Three charges in a plane, odd under reflection: bounding the mean square distance of particle 1 from particle 3 from both sides by a moment bootstrap

Particles 1, 2 and 3 move in the xy plane with masses 1, 2 and 0.5 and charges −1, −1 and 1.5, and their centre of mass is at rest. The distances of 1 and 2 from 3 are a and b, and from each other u. Throughout, ∇² stands for Σ∇ᵢ²/mᵢ and ∇f·∇g for Σ∇ᵢf·∇ᵢg/mᵢ, summed over the moving particles. E is the lowest level with orbital angular momentum 0 whose spatial wave function is odd under y → −y. In units with ħ = 1, in which the Coulomb energy of unit charges at unit distance is 1,
  H = −∇²/2 + V, with V = −3/(2a) − 3/(2b) + 1/u.
Take it as known from a trial state that E ≤ −0.2446. The trial state's other means are not bounds, however. The task is to bound the mean square distance of particle 1 from particle 3 in the exact state, without a basis set.

The configurations are |a − b| ≤ u ≤ a + b. The cosines of the triangle's angles at 1, 2 and 3 are c₁ = (a² + u² − b²)/(2au), c₂ = (b² + u² − a²)/(2bu) and c = (a² + b² − u²)/(2ab). The Cartesian coordinates x₁, y₁, x₂, y₂ are measured from 3. The lowest state is unique and has no nodes beyond those that its symmetry forces, so it is χ times a function of a, b and u, where χ = x₁y₂ − y₁x₂. As ∇²χ = 0, ∇²(χf) = χΔf, where Δf = ∇²f + 2∇χ·∇f/χ. Then
  |∇a|² = 3, |∇b|² = 5/2, |∇u|² = 3/2, ∇a·∇b = 2c, ∇a·∇u = c₁, ∇b·∇u = c₂/2, Δa = 9/a, Δb = 15/(2b), Δu = 9/(2u).
The quantity to bound is the mean of O = a². In the trial state, which comes from a large variational calculation, this mean is about 87 (computed).

Let ψ be the lowest state, ⟨X⟩ the mean of X with weight |ψ|², and g = ∇ ln(ψ/χ). For any function f, ⟨f(H − E)⟩ = 0, which after integrating by parts reads
  ⟨f|g|²/2 + f(V − E) − Δf/4⟩ = 0.
For any vector field Y, integrating by parts gives
  ⟨Y·g + div Y/2⟩ = 0,
where div includes the weight |χ|², so that div(h∇v) = ∇h·∇v + hΔv. Here Y and ∇f must stay bounded near the charges, have no jumps, and grow at most like a power, so that no boundary term is left. The bootstrap keeps a few of these identities, forgets that they come from a wave function, and allows any probability distribution of the configuration and of g that satisfies them. The bound is the most extreme mean of any allowed distribution. An identity that this distribution already satisfies can't improve it alone. One that it violates may not either, if other distributions tie with it. To prove a bound, add the identities with multipliers, so that f and Y become sums, and κ multiplies the virial theorem, ⟨|g|²/2 − V′/2⟩ = 0, where V′ is the derivative of V with respect to a dilation, which multiplies each term by its degree in length. Completing the square in g gives
  ⟨f(V − E) − κV′/2 − Δf/4 + div Y/2 − |Y|²/(2(f + κ))⟩ ≤ 0, provided that f ≥ 0 and f + κ ≥ 0.
As f ≥ 0, this stays true with E raised to −0.2446. Call the function in these brackets U. Then if O + U ≥ C everywhere, ⟨O⟩ ≥ C, and if O − U ≤ C everywhere, ⟨O⟩ ≤ C. “Proved” means that this was verified rigorously for all configurations by Bernstein subdivision. Proved bounds are rounded outwards. Limits are for ε → 0⁺, and a vanishing probability can still add to a mean that is large there. The distributions are rounded, so they meet even the kept identities only to within about 3% of their terms.

Each round scans a list of 26 simple identities (27 for the upper bound) for single additions, taking each f with its matching Y. It also looks for groups, by adding all the identities up to some degree and, if they gain, dropping the least useful in turn. It sets aside additions that gain too little, are numerically doubtful, or would bring more than 8 new identities or 18 in all. Of the rest it keeps the one with the largest estimate of ln(old gap/new gap)/(n + 1), even if another has a better bound. Here n is the number of identities added, and the gap is to the trial state's mean of O. Any other additions shown are picked afterwards, and only if their bounds are worse and don't nearly tie. The tests on the distributions also come afterwards, and play no part in the choice.

First the lower bound. Start with (1), (2) and (3):
  (1) f = 1: ⟨|g|²⟩/2 − 3⟨1/a⟩/2 − 3⟨1/b⟩/2 + ⟨1/u⟩ − E = 0.
  (2) Y = ∇a: ⟨∇a·g⟩ + 9⟨1/a⟩/2 = 0.
  (3) Y = ∇b: ⟨∇b·g⟩ + 15⟨1/b⟩/4 = 0.
With f = 2 and Y = 2∇a + 0.9∇b, ⟨O⟩ ≥ 1 is proved.

Round 1. Some of the candidate identities:
  (4) Y = u∇b: ⟨u∇b·g⟩ + 15⟨u/b⟩/4 + ⟨c₂⟩/4 = 0.
  (5) Y = u∇u: ⟨u∇u·g⟩ + 3 = 0.
  (6) f = b: ⟨b|g|²⟩/2 − 15⟨1/b⟩/8 − 3/2 − 3⟨b/a⟩/2 + ⟨b/u⟩ − E⟨b⟩ = 0.
  (7) Y = b∇a: ⟨b∇a·g⟩ + 9⟨b/a⟩/2 + ⟨c⟩ = 0.
  (8) Y = b∇b: ⟨b∇b·g⟩ + 5 = 0.
  (9) f = a: ⟨a|g|²⟩/2 − 9⟨1/a⟩/4 − 3/2 − 3⟨a/b⟩/2 + ⟨a/u⟩ − E⟨a⟩ = 0.
  (10) The virial theorem, from ⟨[H, G]⟩ = 0 for the generator G of dilations: ⟨|g|²⟩/2 − 3⟨1/a⟩/4 − 3⟨1/b⟩/4 + ⟨1/u⟩/2 = 0.
  (11) Y = ∇u: ⟨∇u·g⟩ + 9⟨1/u⟩/4 = 0.
  (12) Y = a∇b: ⟨a∇b·g⟩ + 15⟨a/b⟩/4 + ⟨c⟩ = 0.
Adding identities to those kept so far would give (computed):
  (11): no gain (meaning under about 1% of what is left to gain)
  (4), (5), (6), (7), (8), (9), (10) and (12): ⟨O⟩ ≥ 33
  (10): ⟨O⟩ ≥ 6
Keep (4), (5), (6), (7), (8), (9), (10) and (12). Leaving one of them out would give, for example (computed):
  (4), (5), (6), (7), (8), (9) and (10) alone: ⟨O⟩ ≥ 25
  (4), (5), (6), (7), (8), (9) and (12) alone: ⟨O⟩ ≥ 21
With f = 80 + 66b, Y = (100 + 22b)∇a + (150 + 16a + 10b − 10u)∇b + 11u∇u and κ = 400, ⟨O⟩ ≥ 30 is proved.
One more round was tried, but did not end in a better proved bound.

Now the upper bound. Start with (1), (2) and (3).
No bound is found with these alone, so the search first adds (13), (14) and (15):
  (13) f = a²: ⟨a²|g|²⟩/2 − 6 − 3⟨a²/b⟩/2 + ⟨a²/u⟩ − 3⟨a⟩/2 − E⟨a²⟩ = 0.
  (14) Y = a²∇a: ⟨a²∇a·g⟩ + 15⟨a⟩/2 = 0.
  (15) Y = a²∇b: ⟨a²∇b·g⟩ + 15⟨a²/b⟩/4 + 2⟨ac⟩ = 0.
With f = 2000 + 42.5a² and Y = (670 + 0.7a²)∇a + (800 + 17a²)∇b, ⟨O⟩ ≤ 1220 is proved.

Round 1. Some of the candidate identities:
  (16) f = u: ⟨u|g|²⟩/2 − 9⟨1/u⟩/8 + 1 − 3⟨u/a⟩/2 − 3⟨u/b⟩/2 − E⟨u⟩ = 0.
  (17) Y = u∇a: ⟨u∇a·g⟩ + 9⟨u/a⟩/2 + ⟨c₁⟩/2 = 0.
Adding identities to those kept so far would give (computed):
  (10): ⟨O⟩ ≤ 1170
  (6) and (7): ⟨O⟩ ≤ 290
  (4), (16) and (17): ⟨O⟩ ≤ 420
  (11): ⟨O⟩ ≤ 1080
Keep (6) and (7). With f = 500 + 150b + 37.5a² and Y = (400 + 50b + 0.8a²)∇a + (400 + 15a²)∇b, ⟨O⟩ ≤ 295 is proved.

Round 2. Some of the candidate identities:
  (18) Y = a∇a: ⟨a∇a·g⟩ + 6 = 0.
Adding identities to those kept so far would give (computed):
  (18): ⟨O⟩ ≤ 202
  (12): ⟨O⟩ ≤ 261
  (10): ⟨O⟩ ≤ 277
  (11): ⟨O⟩ ≤ 263
Keep (18). With f = 100 + 60b + 34.5a² and Y = (89 + 30a + 20b + 0.4a²)∇a + (100 + 14a²)∇b, ⟨O⟩ ≤ 208 is proved.
The allowed distribution with the largest ⟨O⟩ is about this one (computed), which no wave function has:
  probability 0.847 at a = 12.63, b = 3.45, u = 13.22 (92° apart as seen from 3), with g = −0.1∇a − 0.402∇b
  probability 0.082 at a = 14.5, b = 47.1, u = 32.6 (in line on the same side of 3), with g = −0.152∇a − 0.299∇b
  probability 0.045 at a = 27.6, b = 3.6, u = 24 (in line on the same side of 3), with g = −0.049∇a − 0.405∇b
  probability 0.026 at a = 24.2, b = 3.2, u = 21 (in line on the same side of 3), with g = −0.054∇a − 0.405∇b
  probability 0.6ε² at a = ε, b = 1/ε + ε, u = 1/ε (particle 1 at 3, particle 2 far away, in line on the same side of 3), with g = −0.333∇a
  probability 0.011ε at a = ε, b = 0.01 + ε, u = 0.01 (particle 1 at 3, in line on the same side of 3), with g = −0.887∇a − 0.994∇b

Round 3. Some of the candidate identities, tested on this distribution with E = −0.2446:
  (16) as above.
    Here the left side is 3.44 − 0.08 + 1.00 − 2.60 − 5.66 + 3.79 ≈ −0.11.
  (4) as above.
    Here the left side is −15.8 + 14.1 + 0.07 ≈ −1.6.
  (19) Y = a∇u: ⟨a∇u·g⟩ + 9⟨a/u⟩/4 + ⟨c₁⟩/2 = 0.
    Here the left side is −1.39 + 2.09 + 0.40 ≈ 1.10.
  (8) as above.
    Here the left side is −7.25 + 5.00 ≈ −2.25.
  (11) as above.
    Here the left side is −0.121 + 0.157 ≈ 0.036.
  (12) as above.
    Here the left side is −14.0 + 13.8 + 0.1 ≈ −0.1.
Adding identities to those kept so far would give (computed):
  (8): ⟨O⟩ ≤ 197
  (4), (8), (16) and (19): ⟨O⟩ ≤ 162
  (4): ⟨O⟩ ≤ 196
  (11): ⟨O⟩ ≤ 200
  (12): no gain
Keep (4), (8), (16) and (19). Leaving one of them out would give, for example (computed):
  (4), (16) and (19) alone: ⟨O⟩ ≤ 186
  (4), (8) and (16) alone: ⟨O⟩ ≤ 184
With f = 350 − 151b + 220u + 26.22a² and Y = (150 + 30a + 23b + 0.1a²)∇a + (90 − 90b + 90u + 10.5a²)∇b + 30a∇u, ⟨O⟩ ≤ 164 is proved.
One more round was tried, but did not end in a better proved bound.

Together, 30 ≤ ⟨O⟩ ≤ 164.